The one-dimensional soft-Coulomb model of He–H–H

Four electrons on a continuous line repel by w(r) = 1/√(r² + 2.25), in atomic units. Fixed nuclei of charges 2, 1 and 1 at x = −2.25, 0.25 and 2.25 attract each with v(x) = −2/√((x + 2.25)² + 2.25) − 1/√((x − 0.25)² + 2.25) − 1/√((x − 2.25)² + 2.25). E is the lowest singlet, and E′ the lowest triplet. Nuclear repulsion is not included.

Bounds, including those on v and orbital energies, are rounded outwards (lower ones down, upper ones up). Gaps come from the printed numbers.

Cutting the line at ±21 with Neumann conditions can only lower E, and v ≥ −0.197 outside. With one, two, three or four electrons out there, their repulsion dropped and the rest bounded as below, the energy is at least −3.672 − 0.197 = −3.869, −2.944 − 2 × 0.197 = −3.338, −1.704 − 3 × 0.197 = −2.295 or −4 × 0.197 = −0.788. So a lower bound for |x| < 21 holds on the whole line, up to −3.869.

At the nuclei, v(−2.25) = −4/3 − 1/√8.5 − 1/√22.5 = −1.887, v(0.25) = −2/√8.5 − 2/3 − 1/√6.25 = −1.753 and v(2.25) = −2/√22.5 − 1/√6.25 − 2/3 = −1.488. Inside the cuts, orbitals 1 to 6 have energies of at least −1.704, −1.410, −1.098, −0.833, −0.633, −0.494. Dropping w gives E ≥ −2 × 1.704 − 2 × 1.410 = −6.228.

A preliminary trial state gives E ≤ −4.03. Bazley's inequality w ≥ P[P(w + c)⁻¹P]⁻¹P − c holds for any projection P and shift c > 0. If P keeps the orbital products with energy under the cutoff −4.03 + 6c, all others stay at or above −4.03, and a finite matrix gives the bound. Projected singly, the pairs in the orbitals (1,1,2,2), even or odd under exchange, would trade means for harmonic means:
pair | number | ⟨w⟩ | 1/⟨1/(w + 0.02)⟩ − 0.02
(1,1) even | 1 | 0.497 | 0.454
(1,2) odd | 3 | 0.408 − 0.080 ≈ 0.328 | 0.298
(1,2) even | 1 | 0.408 + 0.080 ≈ 0.488 | 0.437
(2,2) even | 1 | 0.408 | 0.331
First order is about −6.228 + 0.497 + 3 × 0.328 + 0.488 + 0.408 ≈ −3.851. The cutoff −3.91 keeps 236 singlets and gives −4.040. The best trial state's main configurations in the first eight orbitals have these uncertified weights.
orbitals | energy | in that matrix's lowest state | in the best trial state
(1,1,2,2) | −2 × 1.704 − 2 × 1.410 = −6.228 | 0.6788 | 0.6760
(1,1,2,4) | −2 × 1.704 − 1.410 − 0.833 = −5.651 | 0.1502 | 0.1516
(1,2,2,3) | −1.704 − 2 × 1.410 − 1.098 = −5.622 | 0.0933 | 0.0932
(1,1,2,3) | −2 × 1.704 − 1.410 − 1.098 = −5.916 | 0.0420 | 0.0420
(1,1,3,3) | −2 × 1.704 − 2 × 1.098 = −5.604 | 0.0107 | 0.0109
(1,2,3,4) | −1.704 − 1.410 − 1.098 − 0.833 = −5.045 | 0.0045 | 0.0046
(1,1,2,6) | −2 × 1.704 − 1.410 − 0.494 = −5.312 | 0.0031 | 0.0031
all others | – | 0.0174 | 0.0186

Rayleigh–Ritz with walls at ±21 gives upper bounds, and gaps are relative to w's effect, 2.19.
c | cutoff | Neumann states | lower | upper | gap | time
0.02 | −3.91 | 236 | −4.0391 | −4.0349 | 0.19% | 0.16 s
0.1 | −3.43 | 576 | −4.0371 | −4.0352 | 0.087% | 0.30 s
0.2 | −2.83 | 1451 | −4.03620 | −4.03544 | 0.035% | 1.3 s
So −4.03620 ≤ E ≤ −4.03544. Removing electrons in turn (the least spin is lowest, by Lieb–Mattis) leaves [He–H–H]⁺ in [−3.67114, −3.67065], costing 0.36430 to 0.36555, then [He–H–H]²⁺ in [−2.94356, −2.94354], costing 0.72709 to 0.72760, then [He–H–H]³⁺ in [−1.70349, −1.70348], costing 1.24005 to 1.24008.

The same method encloses the other state.
state | bound without w (inside the cuts) | main orbitals and weight | lower | upper | minus E
lowest triplet | −5.916 | (1,1,2,3), 62% | −3.8878 | −3.8864 | [0.14764, 0.14980]

Moving the three nuclei gives:
spacings | nuclear repulsion | that plus E | E′ − E
1.5, 1 | w(1) + 2w(1.5) + 2w(2.5) = 2.1835 | [−2.2827, −2.2802] | [0.1327, 0.1532]
2, 1.5 | w(1.5) + 2w(2) + 2w(3.5) = 1.7966 | [−2.4507, −2.4485] | [0.1528, 0.1588]
2.5, 2 | w(2) + 2w(2.5) + 2w(4.5) = 1.507631 | [−2.52857, −2.52780] | [0.14764, 0.14980]
3, 2.5 | w(2.5) + 2w(3) + 2w(5.5) = 1.2901 | [−2.5574, −2.5557] | [0.1254, 0.1304]
4, 3.5 | w(3.5) + 2w(4) + 2w(7.5) = 0.9923 | [−2.5513, −2.5485] | [0.0671, 0.0732]
So along this path the total has a local minimum between (2.5, 2) and (4, 3.5).